Casimir inequalities for a spin-(1, 2, ½) Heisenberg strip with three sites and one hexagon per cell

Each cell n ∈ ℤ has spins aₙ, bₙ and cₙ of lengths 1, 2 and ½ (ħ = 1), and

H = Σₙ [aₙ·bₙ + aₙ·cₙ + cₙ·aₙ₊₂ + 2 bₙ·bₙ₊₁].

Bound the ground-state energy per cell, e, in exact rationals by adding angular momenta.

Bounds and percentage ranges are rounded outwards (lower ends down, upper ends up). The gap and percentages come from the printed bounds.

Averaged over n, let x = ⟨aₙ·bₙ⟩, y = ⟨aₙ·cₙ + cₙ·aₙ₊₂⟩/2 and z = ⟨bₙ·bₙ₊₁⟩, so that e = x + 2y + 2z. A block here is two groups of spins, with one coupling inside each and one between them. The pairs in a group of total length A add up to [A(A + 1) − Σs(s + 1)]/2, and groups of lengths A ≥ B have a scalar product in [−B(A + 1), AB]. A block's lowest level, averaged over its images under the lattice's symmetries, is a linear inequality on the means, and a linear program combines these.

Single bonds give x ≥ −3, y ≥ −1 and z ≥ −6, so e ≥ −3 − 2 − 12 = −17.

Blocks of three spins:
- a₁·(b₁ + c₁) ≥ −1×(5/2 + 1), so x + y ≥ −7/2 (the last optimum had −4).
- c₁·(a₁ + a₃) ≥ −½×(2 + 1), so y ≥ −3/4 (was −1).
- b₂·(b₁ + b₃) ≥ −2×(4 + 1), so z ≥ −5 (was −6).
Then e = (x + y) + y + 2z ≥ −7/2 − 3/4 − 10 = −57/4 = −14.25. An optimal point is x = −11/4, y = −3/4, z = −5.

Blocks of four spins:
- b₂·(b₁ + a₂ + b₃) ≥ −2×(5 + 1), so x + 2z ≥ −12 (was −51/4).
Then e = (x + 2z) + 2y ≥ −12 − 3/2 = −27/2 = −13.5. An optimal point is x = −5/2, y = −3/4, z = −19/4. Such blocks of five or six gain nothing in x, y and z alone.

All two-group blocks of up to six among nine consecutive spins (ordered a₁, b₁, c₁, a₂, …), with 18 unknowns, stay at −27/2.

From above, take products of blocks in which two groups at full length are coupled to their least total spin. The projection theorem gives the moments, and a bond between blocks has their product. Periods of 1, 2 and 3 cells were searched.
- Single spins, repeated every two cells: point a₁, b₂, c₂ up and b₁, c₁, a₂ down. Then x = −2, y = −1/2 and z = −4, so e ≤ −11.
- Pairs: nothing lower was found.
- Up to five spins: nothing lower was found.

Numerically, weighted clusters of 8 spins certify e ≥ −13.459 (0.4 s for the best cluster tried), and a matrix-product state of bond dimension 32 certifies e ≤ −12.744 (3 s). The gap between the rational bounds −27/2 and −11 is 2.50, about 20% of |e| ≈ 12.744. By the numerical bounds, the rational lower bound's own error is 1 to 31% of that gap.

The matrix-product state has x = −2.159, y = −0.678 and z = −4.614 (uncertified). Its excess over −27/2, which includes its own error, is the sum of each inequality's slack times its multiplier:

inequality | slack | multiplier | product
x + 2z ≥ −12 | 0.613 | 1 | 0.613
y ≥ −3/4 | 0.072 | 2 | 0.144

These products, from the rounded means, add up to 0.757.

With coupling J on the z bonds, e = x + 2y + Jz. Other blocks then matter too:
- a₃·(c₁ + b₃ + c₃) ≥ −1×(3 + 1), so x + 2y ≥ −4.

J | optimal x, y, z | e ≥
0 to 2 | −5/2, −3/4, −19/4 | −4 − (19/4)J
2 to 4 | −2, −3/4, −5 | −7/2 − 5J